Casimir inequalities for a spin-(1, 3/2, ½) Heisenberg strip with three sites, one triangle and one square per cell

Each cell n ∈ ℤ has spins aₙ, bₙ and cₙ of lengths 1, 3/2 and ½ (ħ = 1), and

H = Σₙ [aₙ·bₙ + aₙ·cₙ + cₙ·bₙ₊₁ + aₙ·bₙ₊₁ + bₙ·cₙ₊₁ + cₙ·aₙ₊₂].

Bound the ground-state energy per cell, e, in exact rationals by adding angular momenta.

Bounds are rounded outwards (lower ones down, upper ones up), but a fraction's decimal after ≈ is rounded to the nearest. The gap and percentages come from the printed bounds.

Averaged over n, let x = ⟨aₙ·bₙ⟩, y = ⟨aₙ·cₙ⟩, z = ⟨cₙ·bₙ₊₁⟩, u = ⟨aₙ·bₙ₊₁⟩, v = ⟨bₙ·cₙ₊₁⟩ and w = ⟨cₙ·aₙ₊₂⟩, so that e = x + y + z + u + v + w. A block here is two groups of spins, with one coupling inside each and one between them. The pairs in a group of total length A add up to [A(A + 1) − Σs(s + 1)]/2, and groups of lengths A ≥ B have a scalar product in [−B(A + 1), AB]. A block's lowest level is a linear inequality on the means, and a linear program combines these.

Single bonds give x ≥ −5/2, y ≥ −1, z ≥ −5/4, u ≥ −5/2, v ≥ −5/4 and w ≥ −1, so e ≥ −5/2 − 1 − 5/4 − 5/2 − 5/4 − 1 = −19/2 = −9.5.

Blocks of three spins:
- a₁·(b₁ + b₂) ≥ −1×(3 + 1), so x + u ≥ −4 (the last optimum had −5).
- a₃·(c₁ + b₃) ≥ −1×(2 + 1), so x + w ≥ −3 (was −7/2).
- With a₁ + b₂ of length ½, 3/2 or 5/2, 3 c₁·(a₁ + b₂) + a₁·b₂ is at least −9/4 − 5/2 = −19/4, −15/4 − 1 = −19/4 or −21/4 + 3/2 = −15/4, so 3y + 3z + u ≥ −19/4 (was −37/4).
- c₂·(b₁ + a₄) ≥ −½×(5/2 + 1), so v + w ≥ −7/4 (was −9/4).
Then e = (2/3)(x + u) + (1/3)(x + w) + (1/3)(3y + 3z + u) + (1/3)v + (2/3)(v + w) ≥ −8/3 − 1 − 19/12 − 5/12 − 7/6 = −41/6 ≈ −6.8333. An optimal point is x = −5/2, y = −1/2, z = −7/12, u = −3/2, v = −5/4, w = −1/2. Such blocks of four, five or six gain nothing in x, y, z, u, v and w alone.

Bring in the uncoupled p = ⟨bₙ·cₙ⟩ and q = ⟨bₙ·bₙ₊₁⟩, which must cancel in the end:
- With b₁ + c₁ + b₂ of length ½, 3/2, 5/2 or 7/2, 7 a₁·(b₁ + c₁ + b₂) + 2 (b₁·c₁ + b₁·b₂ + c₁·b₂) is at least −7 − 15/2 = −29/2, −35/2 − 9/2 = −22, −49/2 + 1/2 = −24 or −63/2 + 15/2 = −24, so 7x + 7y + 2z + 7u + 2p + 2q ≥ −24.
- c₂·(b₁ + b₃ + a₄) ≥ −½×(4 + 1), so z + v + w ≥ −5/2.
- With c₁ + b₂ of length 1 or 2, −4 b₁·(c₁ + b₂) + 3 c₁·b₂ is at least −6 − 15/4 = −39/4 or −12 + 9/4 = −39/4, so 3z − 4p − 4q ≥ −39/4.
Then e = (1/7)(7x + 7y + 2z + 7u + 2p + 2q) + (1/2)(z + v + w) + (1/14)(3z − 4p − 4q) + (1/2)(v + w) ≥ −24/7 − 5/4 − 39/56 − 7/8 = −25/4 = −6.25. An optimal point is x = −2, y = −3/8, z = −3/4, u = −11/8, v = −3/4, w = −1, p = 5/8, q = 5/4.

All two-group blocks of up to six among nine consecutive spins (ordered a₁, b₁, c₁, a₂, …), with 24 unknowns, give e ≥ −5.6936 from 23 inequalities, a separate certificate that is not printed. The uncoupled p and q were picked with hindsight, by trying subsets of the means in this program's certificate.

From above, take products of blocks in which two groups at full length are coupled to their least total spin. The projection theorem gives the moments, and a bond between blocks has their product. Periods of 1, 2 and 3 cells were searched.
- Single spins, repeated every cell: point a₁, c₁ up and b₁ down. Then x = −3/2, y = 1/2, z = −3/4, u = −3/2, v = −3/4 and w = 1/2, so e ≤ −7/2 = −3.5.
- Pairs, repeated every cell: couple b₂ with c₁ to total spin 1, pointing down, so that ⟨c₁·b₂⟩ = −5/4, ⟨bᶻ₂⟩ = −5/4 and ⟨cᶻ₁⟩ = 1/4; point a₁ up. Then x = −5/4, y = 1/4, z = −5/4, u = −5/4, v = −5/16 and w = 1/4, so e ≤ −57/16 = −3.5625.
- Up to four spins, repeated every three cells: couple b₁ + b₂ (spin 3) with a₁ + c₂ (spin 3/2) to total spin 3/2, pointing up, so that, for example, ⟨a₁·b₁⟩ = −2, ⟨b₁·c₂⟩ = −1, ⟨bᶻ₁⟩ = 6/5, ⟨aᶻ₁⟩ = −3/5 and ⟨cᶻ₂⟩ = −3/10; couple a₂ + a₃ + c₄ (spin 5/2) with b₃ to total spin 1, pointing down, so that, for example, ⟨a₂·b₃⟩ = −21/10, ⟨b₃·c₄⟩ = −21/20, ⟨aᶻ₂⟩ = −7/10, ⟨cᶻ₄⟩ = −7/20 and ⟨bᶻ₃⟩ = 3/4; point c₃ down. Then x = (−2 − 21/25 − 21/10)/3 = −247/150, y = (2×21/100 + 7/20)/3 = 77/300, z = (−21/50 − 9/40 − 3/5)/3 = −83/200, u = (−2 − 21/10 − 21/25)/3 = −247/150, v = (−1 − 3/5 − 21/20)/3 = −53/60 and w = (49/200 + 9/50 + 7/20)/3 = 31/120, so e ≤ −1223/300 ≈ −4.0767.

Numerically, locally translation-invariant density matrices on 8 spins certify e ≥ −5.815 (2 s for the best cluster tried), and a matrix-product state of bond dimension 32 certifies e ≤ −5.001 (2 s). The gap between the rational bounds −5.6936 (from all two-group blocks) and −1223/300 is 1.62, about 32% of |e| ≈ 5.001.

The matrix-product state has x = −1.722, y = 0.169, z = −0.400, u = −1.794, v = −1.002, w = −0.252, p = −0.453 and q = 1.515 (uncertified). Its excess over −25/4, which includes its own error, is the sum of each inequality's slack times its multiplier:

inequality | slack | multiplier | product
7x + 7y + 2z + 7u + 2p + 2q ≥ −24 | 1.895 | 1/7 | 0.271
z + v + w ≥ −5/2 | 0.846 | 1/2 | 0.423
3z − 4p − 4q ≥ −39/4 | 4.302 | 1/14 | 0.307
v + w ≥ −7/4 | 0.496 | 1/2 | 0.248

These products, from the rounded means, add up to 1.249.

With coupling J on the w bonds, e = x + y + z + u + v + Jw. Keep to coupled pairs. Other blocks then matter too:
- a₃·(c₁ + b₃ + b₄) ≥ −1×(7/2 + 1), so x + u + w ≥ −9/2.

J | optimal x, y, z, u, v, w | e ≥
0 to 2 | −5/2, −1/3, −3/4, −3/2, −5/4, −1/2 | −19/3 − (1/2)J
2 to 4 | −2, −1/3, −3/4, −3/2, −3/4, −1 | −16/3 − J